Three spinless fermions in a harmonic trap with a dimple, in one dimension

Three spinless fermions (ħ = m = 1) move in the continuum on the whole line, in the potential v(x) = 0.125x² − exp(−(x − 1)²/0.25). They have the softened dipolar repulsion w(r) = 2/(r² + 1)^(3/2). E is the lowest level, and E′ the second level.

Bounds, including those on v, orbital energies and Onsager's cost, are rounded outwards (lower ones down, upper ones up). Gaps come from the printed numbers.

Cutting the line at ±8 with Neumann conditions can only lower E, and v ≥ 7.999 outside. With one, two or three particles out there, their repulsion dropped and the rest bounded as below, the energy is at least 0.772 + 7.999 = 8.771, −0.068 + 2 × 7.999 = 15.930 or 3 × 7.999 = 23.997. So a lower bound for |x| < 8 holds on the whole line, up to 8.771.

Inside the cuts, orbitals 1 to 6 have energies of at least −0.068, 0.604, 1.204, 1.659, 2.194, 2.692. Dropping w gives E ≥ −0.068 + 0.604 + 1.204 = 1.740.

Onsager: w is positive definite, so the three particles with countercharges 0.6, 0.8 and 0.6 at −2, 0.25 and 2 have energy ≥ 0, self-terms included. In place of their repulsion, v gains 0.6w(|x + 2|) + 0.8w(|x − 0.25|) + 0.6w(|x − 2|), at a cost of ½(3 + 0.6² + 0.8² + 0.6²)w(0) + 0.48w(1.75) + 0.48w(2.25) + 0.36w(4) ≤ 4.552. The new levels inside the cuts give E ≥ 1.306 + 1.685 + 2.121 − 4.552 = 0.560, worse than dropping w.

A preliminary trial state gives E ≤ 2.45. Bazley's inequality w ≥ P[P(w + c)⁻¹P]⁻¹P − c holds for any projection P and shift c > 0. If P keeps the orbital products with energy under the cutoff 2.45 + 3c, all others stay at or above 2.45, and a finite matrix gives the bound. Projected singly, the pairs in the orbitals (1,2,3), even or odd under exchange, would trade means for harmonic means:
pair | number | ⟨w⟩ | 1/⟨1/(w + 0.2)⟩ − 0.2
(1,2) odd | 1 | 0.531 − 0.248 ≈ 0.283 | 0.177
(1,3) odd | 1 | 0.457 − 0.164 ≈ 0.293 | 0.170
(2,3) odd | 1 | 0.486 − 0.241 ≈ 0.245 | 0.116
First order is about 1.740 + 0.283 + 0.293 + 0.245 ≈ 2.561. The cutoff 3.05 keeps four states and gives 2.313. The best trial state's main configurations in the first eight orbitals have these uncertified weights.
orbitals | energy | in that matrix's lowest state | in the best trial state
(1,2,3) | −0.068 + 0.604 + 1.204 = 1.740 | 0.9600 | 0.9098
(1,3,4) | −0.068 + 1.204 + 1.659 = 2.795 | 0.0210 | 0.0444
(1,2,5) | −0.068 + 0.604 + 2.194 = 2.730 | 0.0187 | 0.0381
(2,3,4) | 0.604 + 1.204 + 1.659 = 3.467 | left out | 0.0020
(3,4,5) | 1.204 + 1.659 + 2.194 = 5.057 | left out | 0.0010
(1,2,4) | −0.068 + 0.604 + 1.659 = 2.195 | 0.0003 | 0.0006
(2,4,6) | 0.604 + 1.659 + 2.692 = 4.955 | left out | 0.0004
all others | – | under 0.0005 | 0.0037

Rayleigh–Ritz with walls at ±8 gives upper bounds, and gaps are relative to w's effect, 0.702.
c | cutoff | Neumann states | lower | upper | gap | time
0.2 | 3.05 | 4 | 2.31 | 2.47 | 23% | 30 ms
0.5 | 3.95 | 10 | 2.378 | 2.458 | 11% | 40 ms
1 | 5.45 | 27 | 2.423 | 2.451 | 4.0% | 40 ms
2 | 8.45 | 109 | 2.4378 | 2.4431 | 0.75% | 40 ms
3 | 11.45 | 289 | 2.4404 | 2.4419 | 0.21% | 90 ms
5 | 17.45 | 954 | 2.44129 | 2.44151 | 0.031% | 0.48 s
At the fixed cutoff 11.45, c = 0.15 gives 2.4340, c = 1.5 gives 2.4394, c = 3 gives 2.4404 and c = 3.3 gives only the omitted states' 11.45 − 3 × 3.3 = 1.55. Altogether 2.44129 ≤ E ≤ 2.44151.

The same method encloses the other states.
state | bound without w (inside the cuts) | main orbitals and weight | lower | upper | minus E
second level | 2.195 | (1,2,4), 92% | 2.84798 | 2.84816 | [0.40647, 0.40687]
third level | 2.730 | (1,2,5), 85% | 3.39006 | 3.39028 | [0.94855, 0.94899]

Other repulsions give:
w | E | E′ − E
0.2/(r² + 1)^(3/2) | [1.82196, 1.82203] | [0.44858, 0.44871]
0.5/(r² + 1)^(3/2) | [1.93805, 1.93833] | [0.43992, 0.44044]
1/(r² + 1)^(3/2) | [2.11914, 2.11985] | [0.42656, 0.42791]
3/(r² + 1)^(3/2) | [2.7160, 2.7178] | [0.3927, 0.3959]